A few dressed operators in place of all of T1 and T2: the valence electrons of KAs at 6.05 Å

KAs, with its nuclei 6.05 Å apart along z. We keep 6 electrons in 8 atom-centred combinations of RHF/def2-TZVP orbitals, and freeze the other 46. They are 1 = s(As), 2 = s(K), 3 = p(As→K), 4 = px(As), 5 = sp(K), 6 = py(K), 7 = px(K), 8 = py(As).

H = Σ h_pq E_pq + ½ Σ (pq|rs)(E_pq E_rs − δ_qr E_ps), where E_pq = a_p†a_q + b_p†b_q, and a and b annihilate up and down electrons. Our bounds are for this finite model, defined by these rounded integrals, with h_pq = h_qp, (pq|rs) = (qp|rs) = (rs|pq) and all others zero. Repulsion integrals under 2 were replaced by their mean field. All energies are in millihartree.
h11 = −2285, h22 = −670, h33 = −1769, h44 = −1766, h55 = −492, h66 = −497, h77 = −497, h88 = −1803, h12 = −32, h13 = −69, h15 = 49, h23 = −1, h25 = 85, h35 = 23, h47 = −3, h68 = −4
(11|11) = 445, (11|22) = 104, (11|33) = 374, (11|44) = 380, (11|55) = 79, (11|66) = 82, (11|77) = 82, (11|88) = 391, (22|22) = 190, (22|33) = 114, (22|44) = 105, (22|55) = 149, (22|66) = 165, (22|77) = 165, (22|88) = 105, (33|33) = 369, (33|44) = 325, (33|55) = 86, (33|66) = 88, (33|77) = 88, (33|88) = 333, (44|44) = 367, (44|55) = 80, (44|66) = 82, (44|77) = 83, (44|88) = 335, (55|55) = 193, (55|66) = 156, (55|77) = 156, (55|88) = 80, (66|66) = 179, (66|77) = 156, (66|88) = 83, (77|77) = 179, (77|88) = 83, (88|88) = 386
(13|13) = 76, (14|14) = 80, (18|18) = 83, (23|23) = 2, (25|25) = 22, (26|26) = 34, (27|27) = 34, (34|34) = 21, (38|38) = 22, (48|48) = 22, (56|56) = 15, (57|57) = 15, (67|67) = 12
(11|12) = 5, (11|13) = −10, (11|15) = −7, (11|23) = −6, (11|25) = −21, (22|12) = −4, (22|13) = 13, (22|15) = 2, (22|25) = −18, (22|35) = −3, (33|12) = 3, (33|13) = 21, (33|15) = −6, (33|23) = −2, (33|25) = −24, (33|35) = −3, (44|12) = 4, (44|13) = 7, (44|15) = −7, (44|23) = −3, (44|25) = −21, (44|35) = −2, (55|12) = −2, (55|13) = 8, (55|15) = 4, (55|25) = 17, (55|35) = 2, (66|12) = −3, (66|13) = 8, (66|15) = 3, (66|23) = −2, (66|25) = 4, (77|12) = −3, (77|13) = 8, (77|15) = 3, (77|23) = −2, (77|25) = 4, (88|12) = 4, (88|13) = 7, (88|15) = −7, (88|23) = −3, (88|25) = −21
(12|13) = −4, (13|15) = 3, (13|23) = 4, (13|25) = −4, (13|35) = −4, (14|24) = 2, (14|27) = 3, (14|34) = 7, (14|45) = −3, (18|26) = 3, (18|28) = 2, (18|38) = 7, (18|58) = −3, (23|25) = −2, (25|35) = 3, (26|36) = −2, (26|56) = 9, (27|37) = −2, (27|57) = 9

Can we bound the energy E of the lowest singlet to within 0.3 with a few well-chosen sums of cubic operators? The variational 2-RDM (two-electron reduced density matrix) lower bound, or bootstrap, is a semidefinite program. Its unknowns are the one- and two-body moments (expectation values), and it minimizes ⟨H⟩ under conditions that the true state meets. The moments that it finds, the minimizer, need not be those of any state. They can be taken real, and averaged over spin rotations and the changes of orbitals' signs that leave H unchanged. We start with the sum rules ⟨N⟩ = 6, ⟨E_pq N⟩ = 6⟨E_pq⟩ and ⟨S²⟩ = 0, and with ⟨O†O⟩ ≥ 0 for every O that removes two electrons (the P condition), adds two (Q) or moves one (G). The three-index conditions T1 and T2 are large, so we impose them only on a few chosen operators, such as eigenvectors of their matrices at the current minimizer. Each can give a separate inequality, or a row of a small matrix, which covers their combinations too. At each step we try further conditions, shortlist them by their results, and from that list keep the cheapest that meets the target, or else the cheapest that gains at least nine tenths as much as the best.

For orbital 1, say, α1 = a1†a1, β1 = b1†b1, α1′ = 1 − α1, n1 = E11, q1 = n1 − 1, S1 is its spin, and s1 projects on single occupation. A configuration lists the number of electrons in each orbital. The upper bound comes from a truncated configuration-interaction (CI) trial state, here CI in the configurations 21110001, 20111001, 11210001, 21011001, 11111001, 20210001, 10211001, 12110001, 22010001, 10112001, 01211001 and 21110100, at −6580.084. Its main configurations, with their weights rounded down, are 21110001 83.3%, 20111001 14.0%, 11210001 0.90%, 21011001 0.55%, 11111001 0.41%, 20210001 0.27%. We build several such states with the help of full CI, which is affordable here, and pick one with a small error. Full CI also guides the search, by showing how much is left to gain. Numbers are computed in floating point unless they are called proved. Proved bounds are rounded outwards. Unproved energies and gains can be off by 1 in their last digit, as we round them so that they add up. Working uses the printed numbers, an expectation value given without working uses the unrounded moments, and a 0 may be a small number rounded.

Step 1. P, Q and G give −6581.833, which leaves a gap of 1.749. We show a few of the moments, rounded, in units of 10⁻⁴. We mostly pick ones that differ a lot from the trial state's, or that a test below depends on.
moment | meaning | trial state | minimizer
s4 | px(As) singly occupied | 10000 | 2487
s8 | py(As) singly occupied | 9999 | 2034
S2·S3 | spin correlation of s(K) and p(As→K) | 1608 | −4104
S2·S8 | spin correlation of s(K) and py(As) | −5727 | −2354
S3·S8 | spin correlation of p(As→K) and py(As) | −2704 | 643
E32 | an electron from s(K) to p(As→K) | 514 | 2800
E84² | a pair from px(As) to py(As) | 0 | −7340
Against the trial state, the minimizer changes the terms of H that move no electrons by +17.42. Among the others, it saves most on moving a pair from px(As) to py(As) (−16.15), then an electron from s(K) to p(As→K) (−7.57).

Erdahl's T1 condition is ⟨O†O + OO†⟩ ≥ 0 for any sum O of products of three annihilators. The three-body terms cancel. T2 is like T1, but for products of a creator followed by two annihilators.
We count one eigenvector for each spin multiplet, and mark the quartets with a star. T1's lowest eigenvalues are −1226, −1172, −1091, −1080, −1020, −843, −171, −164, −109, −17, −12, −6.3, −3.6, −2.3. T2's lowest eigenvalues are −2325, −2132, −1984, −1837, −1746, −1630, −1327, −1225*, −1172*, −1092*, −1080*, −1032, −1032, −1029. The lowest eigenvector of T2 begins 0.46 a8†b8a8 + 0.42 a8†b4a4 − 0.41 a4†b8a4 + 0.31 a2†b8a3 + 0.28 b3†b8b2. These terms carry 73% of its weight, and on their own give ⟨O†O + OO†⟩ = −744.

To find the numbered tests, we scan thousands of simple three-index inequalities at the minimizer, and pick a few that it breaks, favouring short ones with a large estimated gain.

(1) This tests a diagonal element of T2 on s(K) and py(As), with u = b8†a2a8, writing (u,v) for ⟨u†v + vu†⟩.
(u,u) = ⟨α2α8β8′ + α2′α8′β8⟩ = ⟨½ s8 + ⅔ S2·S8⟩ = ½(2034) + ⅔(−2354) ≈ −552, which is impossible. The trial state gives 1182.

T2′ extends T2 by letting each of its two squares add its own single annihilators, on any of the same orbitals, to O. Three sets in braces give the orbitals for each of O's three factors. Eigenvectors halfway to the trial state are taken at the mean of its moments and the minimizer's.
A condition's cost is its number of Lagrange multipliers: one for an equation or inequality, and r(r + 1)/2 for each spin block with r rows, which makes 6304 for P, Q and G. Its gain is the rise in the bound when we add it and solve again.
condition | cost | gain
T2 on {8}†{2}{8} | 4 | 0.118
12 lowest T1 eigenvectors as separate inequalities | 12 | 0.737
12 lowest T2 eigenvectors as separate inequalities | 12 | 0.778
12 lowest T2 eigenvectors as one matrix | 46 | 0.788
12 lowest T2 eigenvectors halfway to the trial state as one matrix | 46 | 0.802
12 lowest T1 eigenvectors as one matrix | 78 | 0.761
12 lowest T1 eigenvectors halfway to the trial state as one matrix | 78 | 0.799
T1 on {3,8}{4,8}{2,3,4} | 130 | 0.943
24 lowest T2 eigenvectors as one matrix | 192 | 0.807
24 lowest T1 eigenvectors as one matrix | 220 | 0.795
T2′ on the commutators [H, a_p] | 300 | 0.000
We keep T1 on {3,8}{4,8}{2,3,4}, and the gap falls to 0.806.

Step 2.
moment | meaning | trial state | minimizer
s8 | py(As) singly occupied | 9999 | 2617
S2·S3 | spin correlation of s(K) and p(As→K) | 1608 | −4026
E32 | an electron from s(K) to p(As→K) | 514 | 2969
E84² | a pair from px(As) to py(As) | 0 | −6587
E32E53 | electrons from s(K) to p(As→K) and from p(As→K) to sp(K) | −3164 | 1067

T1's lowest eigenvalues are −176, −110, −102, −68, −67, −39, −8.6, −6.7, −3.8, −3.3, −2.6, −2.1, −1.9, −1.7*. T2's lowest eigenvalues are −460, −321, −307, −265, −214, −177*, −177, −112*, −111*, −98, −97, −68*, −65, −64*. The lowest eigenvector of T2 begins 0.60 a3†b2a2 − 0.33 b2†b3b2 − 0.26 a3†a5b2 + 0.24 a3†b5a2 − 0.24 a2†b3a2. These terms carry 65% of its weight, and on their own give ⟨O†O + OO†⟩ = 1056, so the small terms are what makes it negative.

(2) This tests the amplitude for moving an electron from s(K) to sp(K) with the T2 operators u = b2†a3a8, v = b5†a3a8 and w = b3†a2a8.
(u,u) = ⟨β2′α3α8 + β2α3′α8′⟩ = ⟨¼ − ¼ q2q3 − ¼ q2q8 + ¼ q3q8 + ⅓ S2·S3 + ⅓ S2·S8 + ⅓ S3·S8⟩ = 241
(v,v) = ⟨α3β5′α8 + α3′β5α8′⟩ = ⟨¼ + ¼ q3 + ¼ q8 − ¼ q3n5 + ¼ q3q8 − ¼ n5q8 + ⅓ S3·S5 + ⅓ S3·S8 + ⅓ S5·S8⟩ = 2020
(w,w) = ⟨α2β3′α8 + α2′β3α8′⟩ = ⟨¼ − ¼ q2q3 + ¼ q2q8 − ¼ q3q8 + ⅓ S2·S3 + ⅓ S2·S8 + ⅓ S3·S8⟩ = 932
(u,v) = ⟨b5†b2 − b5†b2α3 − b5†b2α8⟩ = ⟨−⅙ E52 − ⅓ E52q3 − ⅓ E52q8 − ⅙ E32E53 − ⅙ E82E58⟩ = −805
(u,w) = ⟨−a3†b3†b2a2⟩ = ⟨−½ E32²⟩ = −100
(v,w) = ⟨−a2†b5†b3a3⟩ = ⟨−½ E23E53⟩ = 15
For O = 8u + 3v + w, (O,O) = 64(241) + 9(2020) + 932 + 48(−805) + 16(−100) + 6(15) = −5614, which is impossible. The trial state gives 1777.

condition | cost | gain
lowest T1 eigenvector | 1 | 0.012
lowest T2 eigenvector | 1 | 0.061
(2) with any coefficients | 6 | 0.028
12 lowest T1 eigenvectors as separate inequalities | 12 | 0.062
12 lowest T2 eigenvectors as separate inequalities | 12 | 0.111
12 lowest T2 eigenvectors as one matrix | 46 | 0.157
12 lowest T2 eigenvectors halfway to the trial state as one matrix | 46 | 0.167
12 lowest T1 eigenvectors halfway to the trial state as one matrix | 67 | 0.137
12 lowest T1 eigenvectors as one matrix | 78 | 0.167
T2 on {2,5}†{8}{1,2,3,4} | 172 | 0.046
We keep the 12 lowest T2 eigenvectors halfway to the trial state as one matrix, and the gap falls to 0.639.

Step 3.
moment | meaning | trial state | minimizer
s4 | px(As) singly occupied | 10000 | 4069
q4q8 | excess electrons in px(As) times excess electrons in py(As) | 0 | −5852
S2·S3 | spin correlation of s(K) and p(As→K) | 1608 | −3105
S4·S8 | spin correlation of px(As) and py(As) | 1928 | 647
E84² | a pair from px(As) to py(As) | 0 | −5628

T1's lowest eigenvalues are −146, −74, −35, −30, −10, −9.1, −5.6, −3.6, −2.5, −1.8, −1.7*, −1.5*, −1.5*, −1.5. T2's lowest eigenvalues are −158, −150*, −129, −87, −84, −79, −78*, −52, −48, −46, −40*, −31, −29*, −28. The lowest eigenvector of T2 begins 0.32 b2†b3b2 + 0.32 a2†b3a2 + 0.26 b8†b8b3 − 0.26 a3†b2a2 + 0.25 a8†a8b3. These terms carry 40% of its weight, and on their own give ⟨O†O + OO†⟩ = 586.

(3) This tests the amplitude for moving an electron from s(K) to sp(K) with the T2 operators u = b2†a4a8, v = b5†a4a8 and w = b8†a3a4.
(u,u) = ⟨β2′α4α8 + β2α4′α8′⟩ = ⟨¼ − ¼ q2q4 − ¼ q2q8 + ¼ q4q8 + ⅓ S2·S4 + ⅓ S2·S8 + ⅓ S4·S8⟩ = 172
(v,v) = ⟨α4β5′α8 + α4′β5α8′⟩ = ⟨¼ + ¼ q4 + ¼ q8 − ¼ q4n5 + ¼ q4q8 − ¼ n5q8 + ⅓ S4·S5 + ⅓ S4·S8 + ⅓ S5·S8⟩ = 1042
(w,w) = ⟨α3α4β8′ + α3′α4′β8⟩ = ⟨¼ + ¼ q3q4 − ¼ q3q8 − ¼ q4q8 + ⅓ S3·S4 + ⅓ S3·S8 + ⅓ S4·S8⟩ = 3147
(u,v) = ⟨b5†b2 − b5†b2α4 − b5†b2α8⟩ = ⟨−⅙ E52 − ⅓ E52q4 − ⅓ E52q8 − ⅙ E42E54 − ⅙ E82E58⟩ = −444
(u,w) = ⟨a8†b8†b2a3⟩ = ⟨½ E82E83⟩ = −222
(v,w) = ⟨a3†b5†b8a8⟩ = ⟨½ E38E58⟩ = −83
For O = 15u + 6v + w, (O,O) = 225(172) + 36(1042) + 3147 + 180(−444) + 30(−222) + 12(−83) = −8217, which is impossible. The trial state gives 552.

Braces limit O to some orbitals.
To search for good orbitals for a type of condition, we estimate the gains of many choices, solve with up to three of the most promising, and list the best. Other candidates may just take the orbitals of a numbered test. In all we solve with 11 conditions, and list 10.
condition | cost | gain
(3) with any coefficients | 6 | 0.023
12 lowest T1 eigenvectors as separate inequalities | 12 | 0.038
12 lowest T2 eigenvectors as separate inequalities | 12 | 0.022
24 lowest T1 eigenvectors as separate inequalities | 24 | 0.040
12 lowest T1 eigenvectors halfway to the trial state as one matrix | 51 | 0.053
12 lowest T2 eigenvectors as one matrix | 51 | 0.047
12 lowest T1 eigenvectors as one matrix | 58 | 0.059
24 lowest T2 eigenvectors as one matrix | 181 | 0.150
12 lowest T2 eigenvectors in one matrix with those kept | 181 | 0.065
T1 on {1,2,3,5} | 220 | 0.046
We keep the 24 lowest T2 eigenvectors as one matrix, and the gap falls to 0.489.

Step 4.
moment | meaning | trial state | minimizer
s4 | px(As) singly occupied | 10000 | 6513
s8 | py(As) singly occupied | 9999 | 6543
S2·S3 | spin correlation of s(K) and p(As→K) | 1608 | −1186
E32 | an electron from s(K) to p(As→K) | 514 | 1726
E84² | a pair from px(As) to py(As) | 0 | −3296
Against the trial state, the minimizer changes the terms of H that move no electrons by +8.00. Among the others, it saves most on moving a pair from px(As) to py(As) (−7.25), then an electron from s(K) to p(As→K) (−4.02).

T1's lowest eigenvalues are −20, −16, −8.8, −8.7, −7.0, −3.5, −2.2, −1.3, −1.0, −1.0*, −1.0*, −0.8, −0.6, −0.6. T2's lowest eigenvalues are −28, −28, −24, −21*, −21, −17, −15*, −12, −11*, −9.3*, −8.7, −8.2, −4.3, −3.6*.

We solve with 10 conditions, and list 9.
condition | cost | gain
lowest T1 eigenvector | 1 | 0.008
12 lowest T1 eigenvectors as separate inequalities | 12 | 0.029
12 lowest T2 eigenvectors as separate inequalities | 12 | 0.021
24 lowest T2 eigenvectors as separate inequalities | 24 | 0.070
12 lowest T2 eigenvectors as one matrix | 46 | 0.031
12 lowest T1 eigenvectors as one matrix | 58 | 0.040
22 lowest T1 eigenvectors as one matrix | 157 | 0.044
T2 on {1,5}†{1,3}{2,5} | 172 | 0.006
12 lowest T2 eigenvectors in one matrix with those kept | 681 | 0.048
We keep the 24 lowest T2 eigenvectors as separate inequalities, and the gap falls to 0.419.

Step 5.
moment | meaning | trial state | minimizer
s4 | px(As) singly occupied | 10000 | 6827
s8 | py(As) singly occupied | 9999 | 6936
S2·S3 | spin correlation of s(K) and p(As→K) | 1608 | −861
E32 | an electron from s(K) to p(As→K) | 514 | 1577
E84² | a pair from px(As) to py(As) | 0 | −2865

T1's lowest eigenvalues are −18, −15, −4.7, −3.0, −2.0, −1.1, −1.0*, −0.9*, −0.8, −0.7, −0.5, −0.5, −0.5*, −0.4*. T2's lowest eigenvalues are −17*, −16, −16, −15, −9.5*, −7.6, −4.8*, −3.7, −2.6, −2.6, −2.3, −2.2, −2.0, −1.8. The lowest eigenvector of T1 begins 0.78 b8a8b4 + 0.52 b4b3a3 − 0.29 b4b2a2 + 0.12 b5b4a2 − 0.11 a5b4b2. These terms carry 99% of its weight, and on their own give ⟨O†O + OO†⟩ = 35.

condition | cost | gain
lowest T1 eigenvector | 1 | 0.002
lowest T2 eigenvector | 1 | 0.002
12 lowest T1 eigenvectors as separate inequalities | 12 | 0.016
12 lowest T2 eigenvectors as separate inequalities | 12 | 0.037
12 lowest T2 eigenvectors as one matrix | 51 | 0.056
12 lowest T1 eigenvectors as one matrix | 58 | 0.027
19 lowest T1 eigenvectors as one matrix | 130 | 0.027
T1 on {3,5}{1,2,5}{1,3,5} | 146 | 0.009
12 lowest T2 eigenvectors in one matrix with those kept | 1557 | 0.099
We keep the 12 lowest T2 eigenvectors in one matrix with those kept, and the gap falls to 0.320.

Step 6. The unit is now 10⁻⁵.
moment | meaning | trial state | minimizer
s4 | px(As) singly occupied | 100000 | 77403
s8 | py(As) singly occupied | 99991 | 78037
S2·S3 | spin correlation of s(K) and p(As→K) | 16081 | −2267
E32 | an electron from s(K) to p(As→K) | 5137 | 12945
E84² | a pair from px(As) to py(As) | 0 | −21015

T1's lowest eigenvalues are −34, −26, −16, −11, −8.3, −5.8, −3.6*, −3.2, −1.7. T2's lowest eigenvalues are −34, −24, −16*, −16, −15, −12, −10, −9.1, −7.7, −7.7*, −6.9*, −6.7, −6.4, −6.1. The lowest eigenvector of T2 begins 0.43 a4†b8a8 + 0.33 b8†b8b4 − 0.32 b5†b5b4 + 0.32 a4†b4a4 − 0.27 a7†b2a2. These terms carry 57% of its weight, and on their own give ⟨O†O + OO†⟩ = 6963.

We solve with 9 conditions, and list 8.
condition | cost | gain
9 lowest T1 eigenvectors as separate inequalities | 9 | 0.004
12 lowest T2 eigenvectors as separate inequalities | 12 | 0.008
5 lowest T1 eigenvectors halfway to the trial state as one matrix | 15 | 0.004
8 lowest T2 eigenvectors halfway to the trial state as one matrix | 36 | 0.016
9 lowest T1 eigenvectors as one matrix | 37 | 0.006
12 lowest T2 eigenvectors as one matrix | 51 | 0.017
T1 on {4}{3,8}{1,2,3,5,8} | 164 | 0.001
12 lowest T2 eigenvectors in one matrix with those kept | 2130 | 0.031
We keep the 12 lowest T2 eigenvectors in one matrix with those kept, and the gap falls to 0.289.

These six additions cost 4068, and meet the target. Leaving out each addition in turn would lose 0.000, 0.000, 0.000, 0.000, 0.000 and 0.031. So step 5's addition, the costliest that the target can spare, could now be dropped, which would save 1557 and leave a gap of 0.289. For comparison, P, Q and G would leave 0.511 with all of T1 at a cost of 15792, or 0.179 with all of T2′ at a cost of 164856.

For the conditions that we kept, the Lagrange multipliers write H as a constant plus terms with nonnegative expectation values (a sum-of-squares certificate, too long to print). Rounding them and the trial state, checking in exact arithmetic and rounding the result outwards proves −6580.373 ≤ E ≤ −6580.083.
Evaluating the certificate in the trial state shows where the remaining gap is, rounded so as to add up: 0.065 in P, 0.013 in Q, 0.057 in G and 0.154 in step 6's addition. The other conditions have under 0.001 each. Full CI gives −6580.220, so 0.136 of the gap is the trial state's own error.